Random pinning in a harmonic edge-centred triangular lattice: the zero-point energy

Atoms of mass 1 (A) and 1/4 (B) on the infinite edge-centred triangular lattice (a B site divides each bond of a triangular lattice of A sites) have one displacement x each. An A site (1/4 of all) has 6 neighbours, and a B site has 2 neighbours. A bond costs ½K(x_i − x_j)², with K = 1, and each B site has a tether ½x². Independently, with probability 1/4, each tether is removed.
Bound the quantum ground-state energy per atom, e, with ħ = 1.

Bounds and ranges, including those in percent, are rounded outwards (lower ends down, upper ends up). Gaps and other percentages come from the printed bounds.

Let ξ = 1 or 0 be the factor on a tether's stiffness, so that ξ_k = ⟨ξᵏ⟩ = 3/4 for every k ≥ 1. With D the force-constant matrix in mass-weighted coordinates, e = ½ tr √D per atom. This is 1.570441 to 1.570442 if every ξ = 1, and 1.311903 to 1.311928 if every ξ = 0. It is jointly concave in the ξ's and, as a trace norm, jointly convex in their square roots. By Jensen's inequality, the uniform crystal with ξ = 3/4 gives e ≤ 1.5120, and that with ξ = 9/16 = ⟨√ξ⟩² gives e ≥ 1.4658. Raising one ξ lowers D^(−1/2), and with it the slope of e in any other, so e is also concave in the probability. Two pure domains thus give e ≥ 3/4 × 1.570441 + 1/4 × 1.311903 ≥ 1.5058.

At most μ₀ = 1 mode per atom can have ω > 0. The moments μ_k = tr Dᵏ per atom are sums over closed walks on the atoms. Staying has the weight 6/m on A and (2 + ξ)/m on B, and stepping along a bond −K/m. Using one tether j times brings a factor ξ_j:
μ₁ = 15/2 + 3ξ₁ = 39/4
μ₂ = 69 + 48ξ₁ + 12ξ₂ = 114
μ₃ = 690 + 648ξ₁ + 288ξ₂ + 48ξ₃ = 1428
μ₄ = 7284 + 8256ξ₁ + 4992ξ₂ + 1536ξ₃ + 192ξ₄ = 18516
μ₅ = 80280 + 103680ξ₁ + 75840ξ₂ + 32640ξ₃ + 7680ξ₄ + 768ξ₅ = 245736

Now 2e sums ω over the modes, and μ_k sums ω²ᵏ. By Hölder's inequality, e ≤ ½√(μ₀μ₁) ≤ 1.5613 and e ≥ ½√(μ₁³/μ₂) ≥ 1.4256. Polynomials that are nonnegative for ω ≥ 0 and have no odd power beyond ω, summed over the modes, do better:
(ω − 2)²(ω − 4)²(ω² + 12ω + 44) = ω⁶ − 48ω⁴ + 1200ω² − 3456ω + 2816 ≥ 0, so 6912e ≤ 2816μ₀ + 1200μ₁ − 48μ₂ + μ₃, or e ≤ 1.5151.
ω(ω − 3)²(ω − 4)²(61ω³ + 854ω² + 4309ω + 8232) = 61ω⁸ − 3194ω⁶ + 64621ω⁴ − 762480ω² + 1185408ω ≥ 0, so 2370816e ≥ 762480μ₁ − 64621μ₂ + 3194μ₃ − 61μ₄, or e ≥ 1.4758.

Such polynomials with n double roots need the moments up to μ_2n, and the best roots are Gauss nodes. The moments are exact, from an expansion in the fluctuations of ξ with the listed number of terms.
n | μ_2n/μ_(2n−1) | terms | e ≥ | e ≤ | gap/upper bound | seconds from n − 1 to n
2 | 13.0 | 35 | 1.4857 | 1.5111 | 1.7% | 0.003
3 | 13.5 | 99 | 1.5021 | 1.5073 | 0.34% | 0.003
4 | 13.9 | 263 | 1.50490 | 1.50672 | 0.12% | 0.005
5 | 14.3 | 655 | 1.50587 | 1.50653 | 0.044% | 0.007
6 | 14.5 | 1662 | 1.506328 | 1.506489 | 0.011% | 0.01
8 | 15.0 | 9844 | 1.506453 | 1.506476 | 0.0015% | 0.06
9 | 15.1 | 24012 | 1.506466 | 1.506475 | 0.00060% | 0.2
In all, 1.506466 ≤ e ≤ 1.506475.

The random mixture lies 0.043% to 0.045% above two pure domains. At other probabilities, with n = 13:
probability | μ₁ | μ₂ | e ≥ | e ≤ | excess over domains
0.1 | 10.2 | 123 | 1.544887 | 1.544888 | 0.019% to 0.020%
0.5 | 9 | 99 | 1.442187 | 1.442189 | 0.069% to 0.071%
0.75 | 8.25 | 84 | 1.377449 | 1.377463 | 0.064% to 0.068%
0.9 | 7.8 | 75 | 1.338244 | 1.338305 | 0.034% to 0.041%